A particle in a polyomino of 13 squares

· A B C ·
· D E F G
· H I · ·
J K L · ·
M · · · ·

A to M are unit squares. Bound the lowest eigenvalue λ of the continuum −∇² in the lettered region, with ψ = 0 on its walls. Where is the coarse lower bound's slack?

Bounds are rounded outwards (lower ones down, upper ones up). Gaps come from the printed bounds.

Enlarging the region lowers λ, so the enclosing 5×5 box gives λ ≥ π²(1/25 + 1/25) ≥ 0.7895. Rounding it into a disc of the same area 13 also lowers it (Faber–Krahn), so λ ≥ 2.4048²π/13 ≥ 1.397. Along a wall-to-wall chord of length ℓ, the kinetic energy is at least π²/ℓ² per unit probability. Summed over the axis-parallel chords through a point, 1/ℓ² is 1/16 + 1/16 = 1/8 in D and E; 1/16 + 1/9 = 25/144 in A, B, K and L; 1/16 + 1/4 = 5/16 in F, H and I; 1/9 + 1/4 = 13/36 in C and J; 1/16 + 1 = 17/16 in G; 1/4 + 1 = 5/4 in M. So λ ≥ π²/8 ≥ 1.233.

The inscribed 2×4 rectangle ABDEHIKL gives λ ≤ 5π²/16 ≤ 3.085. A better trial state mixes the normalized ground states of three rectangles, each extended by zero: u₁ on ABDEHIKL (2×4, level 3.085), u₂ on ABCDEF (3×2, level 3.565) and u₃ on DEFG (4×1, level 10.49). Where they overlap, (∫uᵢuⱼ, ∫∇uᵢ·∇uⱼ) is (0.486, 0.834) for u₁u₂; (0.347, 0.430) for u₁u₃; (0.534, 1.65) for u₂u₃. These are rounded to the safe side, and ψ = 10u₁ + 6u₂ + u₃ has ∫ψ² ≥ 208.668 and ∫|∇ψ|² ≤ 575.81, so λ ≤ 2.760.

Hersch's method gives each shared edge its own number p, and adds p∫ψ² over that edge to the energy on one side and −p∫ψ² on the other, which changes nothing in total. Each square then separates into intervals with these Robin coefficients at their ends (∞ at walls), and λ is at least the lowest square's level. The table gives each interval's two coefficients and its ground state, with rounded constants and coordinates measured within the square, and adds up the exact levels, each rounded down.

square | x ends: ground state | y ends: ground state | level ≥
A | (∞, −0.53): sin(1.13x) | (−0.61, ∞): sin(1.04(1−y)) | 1.284 + 1.082 = 2.366
B | (0.53, 0.55): cos(0.995x − 0.49) | (−0.49, ∞): sin(1.18(1−y)) | 0.989 + 1.382 = 2.371
C | (−0.55, ∞): sin(1.11(1−x)) | (−0.59, ∞): sin(1.06(1−y)) | 1.234 + 1.133 = 2.367
D | (∞, −0.39): sin(1.27x) | (0.22, 0.61): cos(0.864y − 0.25) | 1.622 + 0.746 = 2.368
E | (0.39, 1.18): cos(1.14x − 0.33) | (0.71, 0.49): cos(1.04y − 0.60) | 1.289 + 1.080 = 2.369
F | (−1.18, 2.76): sinh(1.06(1−x) + 0.41) | (∞, 0.59): sin(1.88y) | −1.125 + 3.517 = 2.392
G | (−2.76, ∞): sinh(2.74(1−x)) | (∞, ∞): sin(πy) | −7.491 + 9.869 = 2.378
H | (∞, −0.16): sin(1.46x) | (0.62, −0.22): cos(0.482y − 0.91) | 2.136 + 0.232 = 2.368
I | (0.16, ∞): sin(1.67(1−x)) | (0.94, −0.71): sinh(0.638y + 0.83) | 2.777 − 0.408 = 2.369
J | (∞, −1.96): sinh(1.87x) | (2.76, ∞): sin(2.42(1−y)) | −3.493 + 5.863 = 2.370
K | (1.96, 0.13): sin(1.15x + 0.53) | (∞, −0.62): sin(1.03y) | 1.326 + 1.057 = 2.383
L | (−0.13, ∞): sin(1.48(1−x)) | (∞, −0.94): sin(0.422y) | 2.200 + 0.177 = 2.377
M | (∞, ∞): sin(πx) | (∞, −2.76): sinh(2.74y) | 9.869 − 7.491 = 2.378

Hence λ ≥ 2.366, set by A. Subdividing tightens this. Each row below uses the optimal p on its grid for the lower bound, and Rayleigh–Ritz with piecewise biquadratic functions for the upper one. Graded parts grow as 1:3:5:… from both ends.

parts per side | numbers p | functions | lower | upper | gap/upper | time
1 | 16 | 33 | 2.371 | 2.538 | 6.6% | 5 ms
2 equal | 84 | 169 | 2.436 | 2.517 | 3.2% | 10 ms
4 equal | 376 | 753 | 2.473 | 2.511 | 1.5% | 20 ms
8 equal | 1584 | 3169 | 2.492 | 2.508 | 0.64% | 90 ms
8 graded | 1584 | 3169 | 2.4982 | 2.5068 | 0.34% | 0.1 s
16 graded | 6496 | 12993 | 2.5040 | 2.5065 | 0.10% | 0.6 s

The certificate's 2.366 closes 87% of the gap between Faber–Krahn's 1.397 and the upper bound 2.5065.

With undivided squares, the best p makes all 13 levels equal, and their Lagrange multipliers act as probabilities. On the best trial state the 13 inequalities have a total slack of 2.5065 − 2.371 ≈ 0.14. The shares, uncertified, are:

square | multiplier | trial probability | slack
E | 31.9% | 31.5% | 61.9%
D | 14.2% | 16.0% | 1.2%
B | 11.8% | 12.7% | 1.9%
I | 12.4% | 11.9% | 9.3%
H | 10.9% | 10.3% | 2.0%
F | 6.3% | 5.2% | 11.6%
A | 4.0% | 4.9% | 0.1%
C | 3.9% | 3.4% | 1.4%
K | 2.6% | 2.1% | 8.1%
L | 1.7% | 1.8% | 0.1%
G | 0.1% | 0.1% | 0.8%
J | 0.2% | 0.1% | 1.6%
M | <0.1% | <0.1% | <0.1%